Order of two Bloch levels at Z in a tetragonal lattice with space group P4₂/nnm

A particle in the infinite continuum has H = −∇² + V, with

V = 0.4 C₁ − 0.6 C₂
C₁ = sin x sin z − sin y sin z
C₂ = cos x cos y cos z

The coordinates are the phases bᵢ·r of the cell's reciprocal basis, so ∇² = ∂x² + ∂y² + 0.75∂z², with energies in units of ħ²b₁²/2m. Reciprocal vectors G = (h, j, l) have integer entries, and |G|² = h² + j² + 0.75l².

At Bloch vector k = (0, 0, 1/2), sector A is even under (x, y, z) → (−y, −x, z) and (x + π, y + π, −z), and odd under (y + π, x + π, z). Sector B is even under (−y, −x, z), and odd under (y + π, x + π, z) and (x + π, y + π, −z). Bound their lowest levels, E_A and E_B, and Δ = E_B − E_A.

Bounds are rounded outwards (lower ones down, upper ones up). Percentages, and bounds on Δ for this V, come from the printed numbers.

Term by term V ≥ −(0.4×2 + 0.6×1) = −1.4, and subdividing the cell proves V ≥ v = −0.801.

Sector A has symmetrized waves of kinetic energy 1.1875, 2.1875, 2.6875, …, of which twelve are needed.

function | kinetic energy t | mean square
f₁ = cos x sin(z/2) + cos y sin(z/2) | 1.1875 | 1/2
f₂ = sin(x − y) cos(z/2) | 2.1875 | 1/4
f₃ = cos x sin(3z/2) + cos y sin(3z/2) | 2.6875 | 1/2
f₄ = sin(x − y) cos(3z/2) | 3.6875 | 1/4
f₅ = sin 2x cos(z/2) − sin 2y cos(z/2) | 4.1875 | 1/2
f₆ = cos(2x + y) sin(z/2) + cos(x + 2y) sin(z/2) | 5.1875 | 1/2
f₇ = cos(2x − y) sin(z/2) + cos(x − 2y) sin(z/2) | 5.1875 | 1/2
f₈ = sin 2x cos(3z/2) − sin 2y cos(3z/2) | 5.6875 | 1/2
f₉ = cos(2x + y) sin(3z/2) + cos(x + 2y) sin(3z/2) | 6.6875 | 1/2
f₁₀ = cos(2x − y) sin(3z/2) + cos(x − 2y) sin(3z/2) | 6.6875 | 1/2
f₁₁ = sin(2x − 2y) cos(z/2) | 8.1875 | 1/4
f₁₂ = sin(2x − 2y) cos(3z/2) | 9.6875 | 1/4

C₁f₁ = (1/2) f₂ − (1/2) f₄ + (1/4) f₅ − (1/4) f₈
C₂f₁ = −(1/4) f₁ + (1/4) f₃ − (1/8) f₆ − (1/8) f₇ + (1/8) f₉ + (1/8) f₁₀
Vf₁ = 0.15 f₁ + 0.2 f₂ − 0.15 f₃ − 0.2 f₄ + 0.1 f₅ + 0.075 f₆ + 0.075 f₇ − 0.1 f₈ − 0.075 f₉ − 0.075 f₁₀
C₁f₂ = (1/4) f₁ + (1/4) f₃ − (1/4) f₇ − (1/4) f₁₀
C₂f₂ = (1/8) f₅ + (1/8) f₈ + (1/8) f₁₁ + (1/8) f₁₂
Vf₂ = 0.1 f₁ + 0.1 f₃ − 0.075 f₅ − 0.1 f₇ − 0.075 f₈ − 0.1 f₁₀ − 0.075 f₁₁ − 0.075 f₁₂

So f₁ has energy θ = 1.1875 + 0.15 = 1.3375, and squared couplings (after normalization) w₂ = 0.2²/2 = 0.02, w₃ = 0.15² = 0.0225, w₄ = 0.2²/2 = 0.02, w₅ = 0.1² = 0.01, w₆ = 0.075² = 0.005625, w₇ = 0.075² = 0.005625, w₈ = 0.1² = 0.01, w₉ = 0.075² = 0.005625 and w₁₀ = 0.075² = 0.005625. Orthogonal to f₁ and f₂, H ≥ t + v ≥ 2.6875 − 0.801 = 1.8865. So E = 1.241 is a lower bound if the Schur complement of H − E on f₁ and f₂ is nonnegative. Each other function lowers that by at most the product of its couplings over t + v − E, which leaves 1/2 × [[a, b], [b, c]], with
a = 0.0965 − 0.0225/0.6455 − 0.02/1.6455 − 0.01/2.1455 − 0.01125/3.1455 − 0.01/3.6455 − 0.01125/4.6455 ≥ 0.036
c = 0.47325 − 0.01/0.6455 − 0.005625/2.1455 − 0.01/3.1455 − 0.005625/3.6455 − 0.01/4.6455 − 0.0028125/6.1455 − 0.0028125/7.6455 ≥ 0.4474
|b| = |0.1 + 0.015/0.6455 + 0.0075/2.1455 + 0.0075/3.1455 − 0.0075/3.6455 − 0.0075/4.6455| ≤ 0.1255
As a > 0 and ac ≥ b², E_A ≥ 1.241. From above, f₁ + u f₂ has energy (1.3375 + 0.2 u + 1.09375 u²)/(1 + 0.5 u²), and u = −0.23 gives E_A ≤ 1.315.

Sector B starts at t = 1.1875, 2.1875, 2.6875, …, of which twelve are needed.

function | t | mean square
g₁ = cos x cos(z/2) + cos y cos(z/2) | 1.1875 | 1/2
g₂ = sin(x − y) sin(z/2) | 2.1875 | 1/4
g₃ = cos x cos(3z/2) + cos y cos(3z/2) | 2.6875 | 1/2
g₄ = sin(x − y) sin(3z/2) | 3.6875 | 1/4
g₅ = sin 2x sin(z/2) − sin 2y sin(z/2) | 4.1875 | 1/2
g₆ = cos(2x + y) cos(z/2) + cos(x + 2y) cos(z/2) | 5.1875 | 1/2
g₇ = cos(2x − y) cos(z/2) + cos(x − 2y) cos(z/2) | 5.1875 | 1/2
g₈ = sin 2x sin(3z/2) − sin 2y sin(3z/2) | 5.6875 | 1/2
g₉ = cos(2x + y) cos(3z/2) + cos(x + 2y) cos(3z/2) | 6.6875 | 1/2
g₁₀ = cos(2x − y) cos(3z/2) + cos(x − 2y) cos(3z/2) | 6.6875 | 1/2
g₁₁ = sin(2x − 2y) sin(z/2) | 8.1875 | 1/4
g₁₂ = sin(2x − 2y) sin(3z/2) | 9.6875 | 1/4

C₁g₁ = (1/2) g₂ + (1/2) g₄ + (1/4) g₅ + (1/4) g₈
C₂g₁ = (1/4) g₁ + (1/4) g₃ + (1/8) g₆ + (1/8) g₇ + (1/8) g₉ + (1/8) g₁₀
Vg₁ = −0.15 g₁ + 0.2 g₂ − 0.15 g₃ + 0.2 g₄ + 0.1 g₅ − 0.075 g₆ − 0.075 g₇ + 0.1 g₈ − 0.075 g₉ − 0.075 g₁₀
C₁g₂ = (1/4) g₁ − (1/4) g₃ − (1/4) g₇ + (1/4) g₁₀
C₂g₂ = −(1/8) g₅ + (1/8) g₈ − (1/8) g₁₁ + (1/8) g₁₂
Vg₂ = 0.1 g₁ − 0.1 g₃ + 0.075 g₅ − 0.1 g₇ − 0.075 g₈ + 0.1 g₁₀ + 0.075 g₁₁ − 0.075 g₁₂

Here θ = 1.1875 − 0.15 = 1.0375, and w₂ = 0.2²/2 = 0.02, w₃ = 0.15² = 0.0225, w₄ = 0.2²/2 = 0.02, w₅ = 0.1² = 0.01, w₆ = 0.075² = 0.005625, w₇ = 0.075² = 0.005625, w₈ = 0.1² = 0.01, w₉ = 0.075² = 0.005625 and w₁₀ = 0.075² = 0.005625. Keeping g₁ and g₂, with E = 0.9785 below 2.6875 − 0.801:
a = 0.059 − 0.0225/0.908 − 0.02/1.908 − 0.01/2.408 − 0.01125/3.408 − 0.01/3.908 − 0.01125/4.908 ≥ 0.01143
c = 0.6045 − 0.01/0.908 − 0.005625/2.408 − 0.01/3.408 − 0.005625/3.908 − 0.01/4.908 − 0.0028125/6.408 − 0.0028125/7.908 ≥ 0.58394
|b| = |0.1 − 0.015/0.908 − 0.0075/2.408 − 0.0075/3.408 + 0.0075/3.908 + 0.0075/4.908| ≤ 0.08162
As a > 0 and ac ≥ b², E_B ≥ 0.9785. From above, g₁ + u g₂ has energy (1.0375 + 0.2 u + 1.09375 u²)/(1 + 0.5 u²), and u = −0.17 gives E_B ≤ 1.0204.

So far −0.3365 ≤ Δ ≤ −0.2206, which already puts B lower. Now let P project on a sector's n functions of least kinetic energy, listed above or not. Ritz's upper bound ignores the rest. Schur's lower bound keeps the couplings to them, but lowers V to −0.801 among them. Aronszajn's lowers W = V + 0.801 ≥ 0 to WP(PWP)⁻¹PW, and also bounds the second level, which Temple's inequality needs.

sector | n | Ritz (upper) | Schur | Aronszajn | Temple | (upper − best lower)/splitting | time
A | 1 | 1.34 | 1.18 | 1.19 | 0.61 | 53% | 5 ms
A | 3 | 1.294 | 1.266 | 1.267 | 1.220 | 9.6% | 5 ms
A | 7 | 1.2770 | 1.2732 | 1.2733 | 1.2595 | 1.3% | 5 ms
A | 18 | 1.273857 | 1.273838 | 1.273838 | 1.273651 | 0.0068% | 6 ms
A | 42 | 1.27383988 | 1.27383974 | 1.27383974 | 1.27383753 | 5.0×10⁻⁵% | 9 ms
B | 1 | 1.038 | 0.945 | 0.955 | 0.781 | 30% | 4 ms
B | 3 | 1.010 | 0.987 | 0.988 | 0.953 | 7.8% | 4 ms
B | 7 | 0.9979 | 0.9917 | 0.9918 | 0.9742 | 2.2% | 5 ms
B | 18 | 0.992694 | 0.992679 | 0.992679 | 0.992557 | 0.0053% | 5 ms
B | 42 | 0.99268051 | 0.99268029 | 0.99268030 | 0.99267758 | 7.5×10⁻⁵% | 8 ms

Hence −0.28115958 ≤ Δ ≤ −0.28115923, and B is lower. Among all the levels at this k (uncertified), E_A is shared by bands 9 and 10 and E_B is shared by bands 3 and 4.

First-order perturbation theory gives Δ = −0.3. Second order gives 1.3375 − 0.02/1 − 0.0225/1.5 − 0.02/2.5 − 0.01/3 − 0.01125/4 − 0.01/4.5 − 0.01125/5.5 ≈ 1.2841 for A, which is provably too high, by about 3.6% of |Δ|. For B it gives 1.0375 − 0.02/1 − 0.0225/1.5 − 0.02/2.5 − 0.01/3 − 0.01125/4 − 0.01/4.5 − 0.01125/5.5 ≈ 0.9841, which is provably too low, by about 3.1% of |Δ|.

With λV in place of V, second order predicts Δ ≈ −0.3 λ.

λ | predicted | certified Δ
−1 | 0.300 | [0.281, 0.282]
0.25 | −0.0750 | [−0.0747, −0.0746]
0.5 | −0.150 | [−0.148, −0.147]
1 | −0.300 | [−0.282, −0.281]
2 | −0.600 | [−0.471, −0.470]
4 | −1.20 | [−0.590, −0.589]